Valence bonds for a Heisenberg magnet on a graph of five sites and six bonds

Site i has spin sᵢ and spin vector Sᵢ (ħ = 1). Enclose the lowest level E₀ of total spin 1/2, for
  (a) H = 2S₁·S₂ + 3S₁·S₃ + 2S₂·S₃ + 2S₂·S₄ + 3S₃·S₄ + 3S₃·S₅, with all spins 1/2
  (b) H = 3S₁·S₂ + 2S₁·S₃ + 3S₂·S₃ + 3S₂·S₄ + 2S₃·S₄ + 2S₃·S₅, with all spins 1/2
  (c) H = S₁·S₂ + S₁·S₃ + S₂·S₃ + S₂·S₄ + S₃·S₄ + S₃·S₅, with all spins 1/2
  (d) H = 3S₁·S₂ + 3S₁·S₃ + 4S₂·S₃ + 3S₂·S₄ + 3S₃·S₄ + S₃·S₅, with all spins 1/2

Bounds, including those on percentages, are rounded outwards (lower ones down, upper ones up). Percentages come from the rounded numbers as printed.

(a) Let (i j) be the singlet ↑ᵢ↓ⱼ − ↓ᵢ↑ⱼ, and let the unpaired spin point up. A basis is a = (1 2)(3 4), b = (2 3)(4 5), c = (1 2)(4 5), d = (1 4)(2 3), e = (2 5)(3 4). The operator Tᵢⱼ = ½ − 2Sᵢ·Sⱼ is 1 minus the swap, and crossed bonds reduce by (1 3)(2 4) = (1 2)(3 4) + (1 4)(2 3) and (1 3)↑₂ = (1 2)↑₃ + (2 3)↑₁. It turns a, b, c, d, e into
  T₁₂: 2a, −c, 2c, −a, −a
  T₁₃: a + d, b + c, b + c, a + d, −a − b − c − d
  T₂₃: −d, 2b, −b, 2d, −b
  T₂₄: a + d, b + e, −a − b − d − e, a + d, b + e
  T₃₄: 2a, −e, −a, −a, 2e
  T₃₅: a + c, b + e, a + c, −a − b − c − e, b + e
Here H = 15/4 + K/2 with K = −2T₁₂ − 3T₁₃ − 2T₂₃ − 2T₂₄ − 3T₃₄ − 3T₃₅, and
  Ka = −18a − 3c − 3d
  Kb = −12b − c − 2e
  Kc = 2a + b − 10c + 2d + 2e
  Kd = 3a + 3b + 3c − 9d + 3e
  Ke = 5a + 3c + 3d − 11e

The characteristic polynomial is x⁵ + 60x⁴ + 1410x³ + 16232x² + 91521x + 201996 = (x + 12)(x² + 20x + 93)(x² + 28x + 181). The factor x² + 28x + 181 first vanishes at −14 − √15 ≈ −17.87 and x² + 20x + 93 first vanishes at −10 − √7 ≈ −12.65. The lowest root is −14 − √15 ≈ −17.8730. Hence E₀ = −13/4 − √15/2 ≈ −5.1865. The best single pairing, (1 2)(3 5), has −15/4, so resonance supplies about 28% of E₀.

(b) Here H = 15/4 + K/2 with K = −3T₁₂ − 2T₁₃ − 3T₂₃ − 3T₂₄ − 2T₃₄ − 2T₃₅, and
  Ka = −17a − 2c − 2d
  Kb = −13b + c − 3e
  Kc = 3a + 4b − 10c + 3d + 3e
  Kd = 2a + 2b + 2c − 11d + 2e
  Ke = 5a + 2c + 2d − 9e

The characteristic polynomial is x⁵ + 60x⁴ + 1410x³ + 16208x² + 91041x + 199764 = (x² + 20x + 93)(x³ + 40x² + 517x + 2148). At x = −17.23 − u, x³ + 40x² + 517x + 2148 is −(u³ + 11.69u² + 29.2187u + 0.114…), which has no zero for u ≥ 0, and at x = −17.22 it has the other sign, about 0.18. The factor x² + 20x + 93 first vanishes at −10 − √7 ≈ −12.65. So the lowest root lies between −17.23 and −17.22. Hence −4.865 ≤ E₀ ≤ −4.86. The best single pairing, (1 3)(2 4), has −15/4, so resonance supplies between 22% and 23% of E₀.

(c) Here H = 3/2 + K/2 with K = −T₁₂ − T₁₃ − T₂₃ − T₂₄ − T₃₄ − T₃₅, and
  Ka = −7a − c − d
  Kb = −5b − e
  Kc = a + b − 4c + d + e
  Kd = a + b + c − 4d + e
  Ke = 2a + c + d − 4e

The characteristic polynomial is x⁵ + 24x⁴ + 226x³ + 1044x² + 2365x + 2100 = (x + 3)(x + 4)(x + 5)²(x + 7). The lowest root is −7. Hence E₀ = −2. The best single pairing, (2 4)(3 5), has −3/2, so resonance supplies about 25% of E₀. An eigenvector is −3a + b − c − d + e.

(d) Here H = 17/4 + K/2 with K = −3T₁₂ − 3T₁₃ − 4T₂₃ − 3T₂₄ − 3T₃₄ − T₃₅, and
  Ka = −19a − c − 2d
  Kb = −15b − e
  Kc = 5a + 4b − 10c + 3d + 3e
  Kd = a + b + c − 14d + e
  Ke = 6a + 3b + 3c + 3d − 10e

The characteristic polynomial is x⁵ + 68x⁴ + 1816x³ + 23748x² + 151464x + 374544 = (x² + 22x + 108)(x³ + 46x² + 696x + 3468). At x = −18.68 − u, x³ + 46x² + 696x + 3468 is −(u³ + 10.04u² + 24.2672u + 0.173…), and at x = −18.67 it is about 0.068. The factor x² + 22x + 108 first vanishes at −11 − √13 ≈ −14.61. So the lowest root lies between −18.68 and −18.67. Hence −5.09 ≤ E₀ ≤ −5.085. The best single pairing, (1 2)(3 4), has −9/2, so resonance supplies between 11% and 12% of E₀.